Sharing out the kinetic energy in Li₂H₄⁹⁺ as a flat double fork

Nucleus 1 (charge 3) is at (0,0,0.24); nucleus 2 (charge 3) is at (0,0,−0.24); nuclei 3,4 (charge 1) are at height z = 0.96, 0.3 from the z axis, at azimuths 0° and 180°; nuclei 5,6 (charge 1) are at height z = −0.96, 0.3 from the z axis, at azimuths 0° and 180°. They are held fixed. An electron in ℝ³, at distances r₁, …, r₆ from them, has H = −½Δ − 3/r₁ − 3/r₂ − 1/r₃ − 1/r₄ − 1/r₅ − 1/r₆ in atomic units. How well do fragments of fewer than 6 nuclei bound its ground energy E from below?

Bounds are rounded outwards (lower ones down, upper ones up). Gaps, and the percentages of them closed, come from the printed bounds.

The point group D₂h makes the sites within {1,2} and {3–6} equivalent. The distances are
site | to 1 | to 2 | to 3 | to 4 | to 5 | to 6
1 | 0 | 0.48 | 0.78 | 0.78 | 1.24 | 1.24
3 | 0.78 | 1.24 | 0 | 0.6 | 1.92 | 2.01

If H is an average of Hamiltonians with charges on fewer sites, E is at least the average of their ground energies, since H's ground state is a trial state for each of these fragments. If each fragment's weight is shared among its images under D₂h, it's enough to match the total charges 6 on {1,2} and 4 on {3–6}. Single atoms do best with charge 10 each and the weights 3/5 and 2/5, which gives E ≥ −50. For more sites, a search with linear programs picks weights, and charges in steps of 0.5. Beyond pairs it skips some sets of sites, favouring the most spread out. Pairs are certified in spheroidal coordinates, larger fragments by Birman–Schwinger.

With nearest-neighbour pairs:
−½Δ − 5/r₁ − 5/r₂ (sites 0.48 apart) ≥ −25.34, weight 3/5
−½Δ − 5/r₃ − 5/r₄ (sites 0.6 apart) ≥ −22.78, weight 2/5
The charges add up: (3/5)(10) = 6 on {1,2}; (2/5)(10) = 4 on {3–6}. So E ≥ −(3/5)(25.34) − (2/5)(22.78) ≥ −24.32.

With all pairs:
−½Δ − 5/r₁ − 5/r₂ (sites 0.48 apart) ≥ −25.34, weight 1/5
−½Δ − 5/r₁ − 5/r₅ (sites 1.24 apart) ≥ −16.81, weight 4/5
The charges add up: (1/5)(10) + (4/5)(5) = 6 on {1,2}; (4/5)(5) = 4 on {3–6}. So E ≥ −(1/5)(25.34) − (4/5)(16.81) ≥ −18.52.

With triples:
−½Δ − 2.5/r₁ − 3.5/r₂ − 4/r₃ (sites 0.48, 0.78, 1.24 apart) ≥ −15.87, weight 1
Its images average to H, so E ≥ −15.87.

With quadruples:
−½Δ − 3/r₁ − 3/r₂ − 2/r₃ − 2/r₆ (sites 0.48, 0.78, 1.24, 1.24, 0.78, 2.01 apart) ≥ −15.53, weight 1
Its images average to H, so E ≥ −15.53.

All 6 nuclei together, with 16 Sturmian shells each, give −15.514 ≤ E ≤ −15.491 in 2.7 s. Gaps are measured from −15.491.
fragments | site sets tried | lower | gap/(−E) | previous gap closed | added time
atoms | 2 | −50 | 223% | – | –
nearest-neighbour pairs | 2 | −24.32 | 57% | 74% | 0.1 s
all pairs | 6 | −18.52 | 20% | 66% | 0.5 s
triples | 5 | −15.87 | 2.4% | 87% | 7.5 s
quadruples | 6 | −15.53 | 0.25% | 90% | 20 s
About 32% of the last gap is slack in the fragments' own floors, judging by uncertified energies.

By weight, the chosen pairs are 1.09 apart, against 1.17 over all 15 pairs. Searching again without one pair and its equivalents takes −18.52 to −21.25 for {1,2} and −21.17 for {1,5}. The pair bound lets each fragment choose its own state, with these uncertified moments:
state | ⟨−½Δ⟩ | ⟨1/r⟩ at 1,2 | ⟨1/r⟩ at 3–6
{1,2}, charges 5, 5 | 13.4 | 3.87 | –
{1,5}, charges 5, 5 | 11.6 | 2.84 | 2.84
all 6 | 6.8 | 3.04 | 1.02
On average they pay 12.0 of kinetic energy for 30.5 of attraction, where the real state pays 6.8 for 22.3.